A spin-1 Coulomb problem with Rashba coupling, in a Zeeman field

In effective atomic units, H = ½p² + 1.5(S_xp_y − S_yp_x) − 0.25S_z − 1/r, with spin-1 matrices S. Enclose E, the lowest level with J_z = L_z + S_z = 2, in the 2D continuum.

Bounds, including intermediate ones, are rounded outwards (lower ones down, upper ones up), and each ε up to which W ≥ 0 is proved is rounded down. Gaps and percentages come from the printed numbers.

Without the attraction, H₀ has the lowest band ½p² − √((1.5p_y)² + (1.5p_x)² + 0.25²). At its minimum the spin makes an angle with the field whose cosine is 1/9, and the energy is E₀ = −1.5²/2 − 0.25²/4.5 = −41/36.

Absorbing the coupling into a matrix gauge field costs at most (2.25 + 2.25)/2, so the diamagnetic inequality gives E ≥ −2 − 2.25 − 0.25 = −4.5. Giving 0.15p² to the attraction puts its lowest level in this sector, n = 3/2, at −(2/9)/0.3. Then the band of H₀ − 0.15p² starts at −1.5²/1.4 − 0.7·0.25²/4.5 ≥ −1.6169. Together, E ≥ −2.3577. From above, the trial function r e^(−λr) with n, m, spin = 3/2, 1, +1 has ⟨H⟩ = 0.5λ² − (2/3)λ − 0.25, and λ = 0.67 gives E ≤ −0.4722.

To prove E ≥ ε, show that H − ε has no negative eigenvalue. For a share t of the kinetic energy, write H − ε = [t(p² + λ²)/2 − 1/r] + W. The bracket is diagonal in the Sturmians, which are Coulomb functions with the common exponent λ and ⟨1/r⟩ = 1. Its entries are tλn − 1, with n = radial nodes + |m| + ½, so only the first few are negative. If W ≥ 0, then W ≥ WP(PWP)⁻¹PW for any projector P (Aronszajn), and with P on a few Sturmians that leaves a finite matrix. For one function φ, with w = ⟨s, Wφ⟩ on each Sturmian s, the determinant changes sign, so that one negative eigenvalue is lifted, if ⟨φ, Wφ⟩ + Σw²/(tλn − 1) < 0. Sturmians left out of a table have w = 0.

Take t = 0.25, λ = 2 and ε = −2.02. Then the band of H₀ − 0.125p² starts at −1.5²/1.5 − 0.75·0.25²/4.5 = −145/96. That is at least ε + tλ²/2 = −1.52, so W ≥ 0. For the single Sturmian φ with n, m, spin = 3/2, 1, +1,
  Wφ = [2.25/r + 0.02 + 1.5(S_xp_y − S_yp_x) − 0.25S_z]φ.
The table has each operator's element between s and φ at λ = 1. By scaling, w is their sum with the weights 0.02/2 = 0.01, 1.5 and −0.25/2 = −0.125, plus 2.25 for s = φ.
s (n, m, spin) | overlap | S_xp_y − S_yp_x | S_z | w | tλn − 1 | w²/(tλn − 1)
3/2, 1, +1 | 3/2 | 0 | 3/2 | 2.078 | −0.25 | −17.27
5/2, 1, +1 | −√3/2 | 0 | −√3/2 | 0.09959 | 0.25 | 0.03967
5/2, 2, 0 | 0 | √6/2 | 0 | 1.837 | 0.25 | 13.50
The last column and ⟨φ, Wφ⟩ = 2.078 add up to −1.7 < 0. That lifts the bracket's only negative entry, so E ≥ −2.02.

A mixture φ = Σ c·s does better, at t = 0.24, λ = 1.8 and ε = −1.918. Then the band of H₀ − 0.12p² starts at −1.5²/1.52 − 0.76·0.25²/4.5 ≥ −1.49082. That covers ε + tλ²/2 = −1.5292. With ⟨X⟩ for ⟨s, Xφ⟩ at λ = 1.8,
  w = ⟨s, Wφ⟩ = 1.368·n·c + 0.298⟨1⟩ + 1.5⟨S_xp_y − S_yp_x⟩ − 0.25⟨S_z⟩.
s (n, m, spin) | c | ⟨1⟩ | ⟨S_xp_y − S_yp_x⟩ | ⟨S_z⟩ | w | tλn − 1 | w²/(tλn − 1)
3/2, 1, +1 | 5 | 4.1667 | −2.4495 | 4.1667 | 6.7858 | −0.352 | −130.82
5/2, 1, +1 | 0 | −2.4056 | 0 | −2.4056 | −0.11547 | 0.08 | 0.167
5/2, 2, 0 | −2 | −2.7778 | 6.1237 | 0 | 1.5178 | 0.08 | 28.796
7/2, 1, +1 | 0 | 0 | 1.0000 | 0 | 1.5000 | 0.512 | 4.3945
7/2, 2, 0 | 0 | 1.24226 | 0 | 0 | 0.37019 | 0.512 | 0.268
7/2, 3, −1 | 0 | 0 | −3.8730 | 0 | −5.8095 | 0.512 | 65.919
Here Σ cw = 30.89 and the last column sums to −31.28. Their total is negative, so E ≥ −1.918.

Now P takes all Sturmians with n ≤ N. The upper bound is Rayleigh–Ritz's in the same shells, with its own λ, and both are checked in interval arithmetic.
N | functions | λ | t | lower | upper | gap/binding | seconds, given λ
3/2 | 1 | 2 | 0.25 | −2.02 | −0.4 | 2.5 | 0.009
5/2 | 3 | 2 | 0.22 | −1.90 | −1.26 | 0.98 | 0.009
7/2 | 6 | 1.9 | 0.212 | −1.824 | −1.730 | 0.14 | 0.01
11/2 | 12 | 1.9 | 0.204 | −1.7948 | −1.7852 | 0.015 | 0.01
15/2 | 18 | 1.9 | 0.203 | −1.79147 | −1.79059 | 0.0013 | 0.01
21/2 | 27 | 1.9 | 0.203 | −1.7911432 | −1.791121 | 3.4e-5 | 0.01
29/2 | 39 | 1.9 | 0.203 | −1.79113511 | −1.79113498 | 2.0e-7 | 0.01
The binding energy obeys 0.65224609 ≤ E₀ − E ≤ 0.65224623, and relative gaps use its lower end. The earlier lower bounds fall short of the best upper one by 415% (diamagnetic inequality), 87% (shared kinetic energy), 35% (one-function projection) and 19% (mixture).

Perturbation theory from −2/9 adds −0.25 at first order, and −2.25 (|m| = 2) at second order. Its total, −2.722, is below the best lower bound by 143% of the binding energy.

At N = 21/2 and λ = 1.9, a small t leaves more Sturmians with tλn < 1, and a large t makes W ≥ 0 fail sooner:
t | 1/(tλ) | W ≥ 0 is proved up to ε = | lower
0.02 | 26.3 | −1.1977 | none found
0.05 | 10.5 | −1.2877 | −1.7936
0.1 | 5.26 | −1.4430 | −1.791217
0.203 | 2.59 | −1.7891 | −1.7911432
0.4 | 1.32 | −2.6054 | −2.606

The best Ritz function's moments (uncertified), with the first trial's in brackets, are ⟨1/r⟩ ≈ 0.842 (0.447), ⟨r⟩ ≈ 1.47 (2.99), ⟨S_xp_y − S_yp_x⟩ ≈ −1.75 (0) and ⟨S_z⟩ ≈ 0.215 (1.00). The weights of abs(m) = 1, 2 and 3 are 0.3744, 0.4663 and 0.1593.

Varying the Zeeman field:
Zeeman field | E₀ | binding at least | at most
0 | −1.125 | 0.62478 | 0.62483
0.125 | −325/288 | 0.63885 | 0.63889
0.25 | −41/36 | 0.65224 | 0.65225
0.5 | −85/72 | 0.67644 | 0.67646
1 | −97/72 | 0.71044 | 0.71045

The sector's lowest level of H + gS_z is concave in g, and its slope is the mean ⟨S_z⟩. So the chords between lower bounds at ±g and E ≤ −1.79113498 enclose that mean.
g | lower at g | lower at −g | mean ≥ | ≤
0.07 | −1.77704963 | −1.80714708 | 0.201 | 0.229
0.007 | −1.78963954 | −1.79264997 | 0.2136 | 0.2165
0.0008 | −1.79096323 | −1.79130727 | 0.21468 | 0.21537